Bounding H² instead of H: five Pauli strings on four qubits

Each site has a spin ½ with Pauli matrices X, Y, Z, and a string is a product of these. Enclose the lowest eigenvalue E₀ of
  (a) H = −X₂ + Y₁Y₃ + Z₂X₄ − X₂Z₄ − Y₃Z₄
  (b) H = −3X₂ − 2Y₁Y₃ + 3Z₂X₄ − 3X₂Z₄ − 2Y₃Z₄
  (c) H = −2X₂ + Y₁Y₃ + 2Z₂X₄ − 2X₂Z₄ + 2Y₃Z₄

Bounds are rounded outwards (lower ones down, upper ones up). Percentages come from the rounded numbers as printed.

(a) A sum Σ aP of mutually anticommuting strings squares to Σ a², so it is at least −√(Σ a²). Splitting the terms into such groups,
  Z₂X₄ − Y₃Z₄ ≥ −√(1 + 1) = −√2
  −X₂ + Y₁Y₃ − X₂Z₄ ≥ −3 (term by term)
and E₀ ≥ −3 − √2 ≥ −4.4143.

In H², only commuting pairs leave cross terms:
  2(−X₂)(Y₁Y₃) = −2Y₁X₂Y₃
  2(−X₂)(−X₂Z₄) = 2Z₄
  2(−X₂)(−Y₃Z₄) = 2X₂Y₃Z₄
  2(Y₁Y₃)(Z₂X₄) = 2Y₁Z₂Y₃X₄
  2(Y₁Y₃)(−X₂Z₄) = −2Y₁X₂Y₃Z₄
  2(Y₁Y₃)(−Y₃Z₄) = −2Y₁Z₄
  2(Z₂X₄)(−X₂Z₄) = −2Y₂Y₄
  2(−X₂Z₄)(−Y₃Z₄) = 2X₂Y₃
So H² = 5 − 2Y₁X₂Y₃ + 2Z₄ + 2X₂Y₃Z₄ + 2Y₁Z₂Y₃X₄ − 2Y₁X₂Y₃Z₄ − 2Y₁Z₄ − 2Y₂Y₄ + 2X₂Y₃.

Grouping again,
  2Y₁Z₂Y₃X₄ + 2Z₄ ≤ √(4 + 4) = 2√2
  −2Y₁Z₄ − 2Y₂Y₄ ≤ √(4 + 4) = 2√2
  2X₂Y₃ − 2Y₁X₂Y₃ + 2X₂Y₃Z₄ − 2Y₁X₂Y₃Z₄ ≤ 8 (term by term)
Thus H² ≤ 13 + 4√2 and E₀ ≥ −4.3194.

For an upper bound, take these blocks side by side (unnormalized, with Z = 1 on ↑):
  |↑↑⟩ + i|↑↓⟩ − i|↓↑⟩ + |↓↓⟩ on sites 1 and 3, with ⟨Y₃⟩ = 1, ⟨Y₁Y₃⟩ = −1
  4|↑↑⟩ − |↑↓⟩ + 4|↓↑⟩ + |↓↓⟩ on sites 2 and 4, with ⟨X₂⟩ = ⟨Z₄⟩ = 15/17, ⟨X₂Z₄⟩ = 1, ⟨Z₂X₄⟩ = −8/17
A term's mean is the product of its parts' means in the blocks. This gives ⟨H⟩ = −15/17 − 1 − 8/17 − 1 − 15/17 = −72/17 ≤ −4.2352.

Hence −4.3194 ≤ E₀ ≤ −4.2352, a gap of 2.0% of the trial energy's depth below the spectrum's mean (at 0). Numerically (uncertified) E₀ ≈ −4.2361, so the lower bound has 99% of the slack.

(b) Grouping the terms,
  −3X₂ + 3Z₂X₄ ≥ −√(9 + 9) = −3√2
  −2Y₁Y₃ − 3X₂Z₄ − 2Y₃Z₄ ≥ −7 (term by term)
and E₀ ≥ −7 − 3√2 ≥ −11.2427.

The cross terms are
  2(−3X₂)(−2Y₁Y₃) = 12Y₁X₂Y₃
  2(−3X₂)(−3X₂Z₄) = 18Z₄
  2(−3X₂)(−2Y₃Z₄) = 12X₂Y₃Z₄
  2(−2Y₁Y₃)(3Z₂X₄) = −12Y₁Z₂Y₃X₄
  2(−2Y₁Y₃)(−3X₂Z₄) = 12Y₁X₂Y₃Z₄
  2(−2Y₁Y₃)(−2Y₃Z₄) = 8Y₁Z₄
  2(3Z₂X₄)(−3X₂Z₄) = −18Y₂Y₄
  2(−3X₂Z₄)(−2Y₃Z₄) = 12X₂Y₃
So H² = 35 + 12Y₁X₂Y₃ + 18Z₄ + 12X₂Y₃Z₄ − 12Y₁Z₂Y₃X₄ + 12Y₁X₂Y₃Z₄ + 8Y₁Z₄ − 18Y₂Y₄ + 12X₂Y₃.

Grouping again,
  12Y₁X₂Y₃ − 12Y₁Z₂Y₃X₄ ≤ √(144 + 144) = 12√2
  18Z₄ − 18Y₂Y₄ ≤ √(324 + 324) = 18√2
  12X₂Y₃ + 8Y₁Z₄ + 12X₂Y₃Z₄ + 12Y₁X₂Y₃Z₄ ≤ 44 (term by term)
Thus H² ≤ 79 + 30√2 and E₀ ≥ −11.0194.

For an upper bound, take these blocks side by side:
  |↑↑⟩ + i|↑↓⟩ + i|↓↑⟩ − |↓↓⟩ on sites 1 and 3, with ⟨Y₃⟩ = ⟨Y₁Y₃⟩ = 1
  4|↑↑⟩ − |↑↓⟩ + 4|↓↑⟩ + |↓↓⟩ on sites 2 and 4, with ⟨X₂⟩ = ⟨Z₄⟩ = 15/17, ⟨X₂Z₄⟩ = 1, ⟨Z₂X₄⟩ = −8/17
This gives ⟨H⟩ = −3·(15/17) − 2 + 3·(−8/17) − 3 − 2·(15/17) = −184/17 ≤ −10.8235.

Hence −11.0194 ≤ E₀ ≤ −10.8235, a gap of 1.8% of the trial energy's depth below the spectrum's mean (at 0). Numerically E₀ ≈ −10.8310, so the lower bound has 96% of the slack.

(c) Grouping the terms,
  2Z₂X₄ + 2Y₃Z₄ ≥ −√(4 + 4) = −2√2
  −2X₂ + Y₁Y₃ − 2X₂Z₄ ≥ −5 (term by term)
and E₀ ≥ −5 − 2√2 ≥ −7.8285.

The cross terms are
  2(−2X₂)(Y₁Y₃) = −4Y₁X₂Y₃
  2(−2X₂)(−2X₂Z₄) = 8Z₄
  2(−2X₂)(2Y₃Z₄) = −8X₂Y₃Z₄
  2(Y₁Y₃)(2Z₂X₄) = 4Y₁Z₂Y₃X₄
  2(Y₁Y₃)(−2X₂Z₄) = −4Y₁X₂Y₃Z₄
  2(Y₁Y₃)(2Y₃Z₄) = 4Y₁Z₄
  2(2Z₂X₄)(−2X₂Z₄) = −8Y₂Y₄
  2(−2X₂Z₄)(2Y₃Z₄) = −8X₂Y₃
So H² = 17 − 4Y₁X₂Y₃ + 8Z₄ − 8X₂Y₃Z₄ + 4Y₁Z₂Y₃X₄ − 4Y₁X₂Y₃Z₄ + 4Y₁Z₄ − 8Y₂Y₄ − 8X₂Y₃.

Grouping again,
  −8X₂Y₃ + 4Y₁Z₂Y₃X₄ ≤ √(64 + 16) = 4√5
  8Z₄ − 8Y₂Y₄ ≤ √(64 + 64) = 8√2
  −4Y₁X₂Y₃ + 4Y₁Z₄ − 8X₂Y₃Z₄ − 4Y₁X₂Y₃Z₄ ≤ 20 (term by term)
Thus H² ≤ 37 + 8√2 + 4√5 and E₀ ≥ −7.567.

For an upper bound, take these blocks side by side:
  |↑↑⟩ − i|↑↓⟩ + i|↓↑⟩ + |↓↓⟩ on sites 1 and 3, with ⟨Y₃⟩ = ⟨Y₁Y₃⟩ = −1
  4|↑↑⟩ − |↑↓⟩ + 4|↓↑⟩ + |↓↓⟩ on sites 2 and 4, with ⟨X₂⟩ = ⟨Z₄⟩ = 15/17, ⟨X₂Z₄⟩ = 1, ⟨Z₂X₄⟩ = −8/17
This gives ⟨H⟩ = −2·(15/17) − 1 + 2·(−8/17) − 2 + 2·(−1)·(15/17) = −127/17 ≤ −7.4705.

Hence −7.567 ≤ E₀ ≤ −7.4705, a gap of 1.3% of the trial energy's depth below the spectrum's mean (at 0). Numerically E₀ ≈ −7.4721, so the lower bound has 98% of the slack.